Three lower bounds compared for a Coulomb-plus-quadratic potential in three dimensions

(a) A particle in three dimensions has H = −∇² + V with V = 9r² − 1/r (ħ²/2m = 1). E₀ is its lowest energy with angular momentum ℓ = 1. Bound E₀ by a solvable potential, by a factorization and by Temple's inequality.
(b) As in (a), with V = 9r² − 16/r.

Bounds are rounded outwards (lower ones down, upper ones up). Gaps, percentages and ratios of misses come from the rounded numbers as printed.

(a) Writing ψ = rYf(r), with Y a spherical harmonic, makes f a radial function in 5 dimensions, with ∇²f = f″ + 4f′/r and weight r⁴.

The isotonic potential V₀ = 9r² − 23/(64r²) has levels eₙ = 3(4n + 19/4). Since
  r²(V − V₀ + 16/23) = 16r²/23 − r + 23/64 = (16/23)(r − 23/32)² ≥ 0
min–max gives E₀ ≥ 57/4 − 16/23 = 1247/92.

For real W(r), integrating ‖f′ + Wf‖² by parts gives H = A†A + U, with A = d/dr + W and U = V + div W − W², where div W = W′ + 4W/r (it is enough to treat f that vanish near r = 0). As A†A ≥ 0, E₀ ≥ inf U, and a number lies under U if the difference can be written with no negative term. With W = br + a, U = (9 − b²)r² − 2abr + 5b − a² + (4a − 1)/r, and inf U is largest near a = 0.250 and b = 2.86. For W = 23r/8 + 1/4,
  div W = 115/8 + 1/r and W² = 529r²/64 + 23r/16 + 1/16
  U = 47r²/64 − 23r/16 + 229/16
  U − 5117/376 = 47r²/64 − 23r/16 + 529/752 = (47/64)(r − 46/47)² ≥ 0
so E₀ ≥ 5117/376 > 13.609.

Let E₁ be the next level in this sector. The isotonic potential V₀ = 9r² − 11/(16r²) has levels eₙ = 3(4n + 9/2). Since
  r²(V − V₀ + 3/8) = 3r²/8 − r + 11/16 = (3/8)(r − 4/3)² + 1/48 ≥ 0
min–max gives E₁ ≥ 51/2 − 3/8 = 201/8. If E₁ ≥ ρ, then (H − E₀)(H − ρ) ≥ 0, so a state of mean energy η < ρ and variance σ² gives Temple's bounds η − σ²/(ρ − η) ≤ E₀ ≤ η.

For f = φ = e^(−3r), (H + 9)f = (9r² + 11/r)φ. Averaging over the normalized φ², ⟨rⁿ⁺¹⟩/⟨rⁿ⟩ = (n + 5)/6, so ⟨1/r²⟩ = 3, ⟨1/r⟩ = 3/2, ⟨r⟩ = 5/6, ⟨r²⟩ = 5/6 and ⟨r⁴⟩ = 35/27. Then
  (f, (H + 9)f) = ⟨9r² + 11/r⟩ = 15/2 + 33/2 = 24
  ‖(H + 9)f‖² = ⟨81r⁴ + 198r + 121/r²⟩ = 105 + 165 + 363 = 633
so η = −9 + 24 = 15 and σ² = 633 − 24² = 57. Thus E₀ ≥ 15 − 57/(201/8 − 15) = 253/27 > 9.370.

So 13.609 ≤ E₀ ≤ 15.000, a gap of 18% of the kinetic energy (7.84). Numerically (uncertified) E₀ ≈ 13.6788. On the same scale the lower bounds 13.554, 13.609 and 9.370 miss it by 1.6%, 0.89% and 55%, and the upper by 17%. Here the factorization comes 0.1248/0.0698 ≈ 1.8 times closer than the solvable potential.

(b) The Coulomb potential V₀ = −18/r has levels eₙ = −81/(n + 2)². Since
  r(V − V₀ − 37/6) = 9r³ − 37r/6 + 2 = 9r(r − 1/2)² + 9(r − 101/216)² + 167/5184 ≥ 0
min–max gives E₀ ≥ −81/4 + 37/6 = −169/12.

With W = kr + b + a/r, U = (9 − k²)r² − 2bkr − 2ak − b² + 5k + (−2ab + 4b − 16)/r + (3a − a²)/r², and inf U is largest near a = 0.0469, b = 3.67 and k = 1.56. For W = 8r/5 + 73/20 + 1/(20r),
  div W = 8 + 73/(5r) + 3/(20r²) and W² = 64r²/25 + 292r/25 + 5393/400 + 73/(200r) + 1/(400r²)
  U = 161r²/25 − 292r/25 − 2193/400 − 353/(200r) + 59/(400r²)
  r²(U + 637/50) = 161r⁴/25 − 292r³/25 + 2903r²/400 − 353r/200 + 59/400 = (161/25)(r² − 146r/161 + 3/20)² + (13/800)(r − 2/5)² + 8597r²/644000 ≥ 0
so E₀ ≥ −637/50 = −12.74.

The Coulomb potential V₀ = −24/r has levels eₙ = −144/(n + 2)². Since
  r(V − V₀ − 31/2) = 9r³ − 31r/2 + 8 = 9r(r − 2/3)² + 12(r − 13/16)² + 5/64 ≥ 0
min–max gives E₁ ≥ −16 + 31/2 = −1/2.

For f = φ = e^(−9r/2), (H + 81/4)f = (9r² + 2/r)φ. Averaging over the normalized φ², ⟨rⁿ⁺¹⟩/⟨rⁿ⟩ = (n + 5)/9, so ⟨1/r²⟩ = 27/4, ⟨1/r⟩ = 9/4, ⟨r⟩ = 5/9, ⟨r²⟩ = 10/27 and ⟨r⁴⟩ = 560/2187. Then
  (f, (H + 81/4)f) = ⟨9r² + 2/r⟩ = 10/3 + 9/2 = 47/6
  ‖(H + 81/4)f‖² = ⟨81r⁴ + 36r + 4/r²⟩ = 560/27 + 20 + 27 = 1829/27
so η = −81/4 + 47/6 = −149/12 and σ² = 1829/27 − (47/6)² = 689/108. Thus E₀ ≥ −149/12 − (689/108)/(−1/2 + 149/12) = −5129/396 > −12.96.

So −12.74 ≤ E₀ ≤ −12.41, a gap of 1.5% of the kinetic energy (21.4). Numerically (uncertified) E₀ ≈ −12.602. On the same scale the lower bounds −14.09, −12.74 and −12.96 miss it by 7.0%, 0.64% and 1.7%, and the upper by 0.90%. Here the factorization comes 0.358/0.138 ≈ 2.6 times closer than Temple's inequality.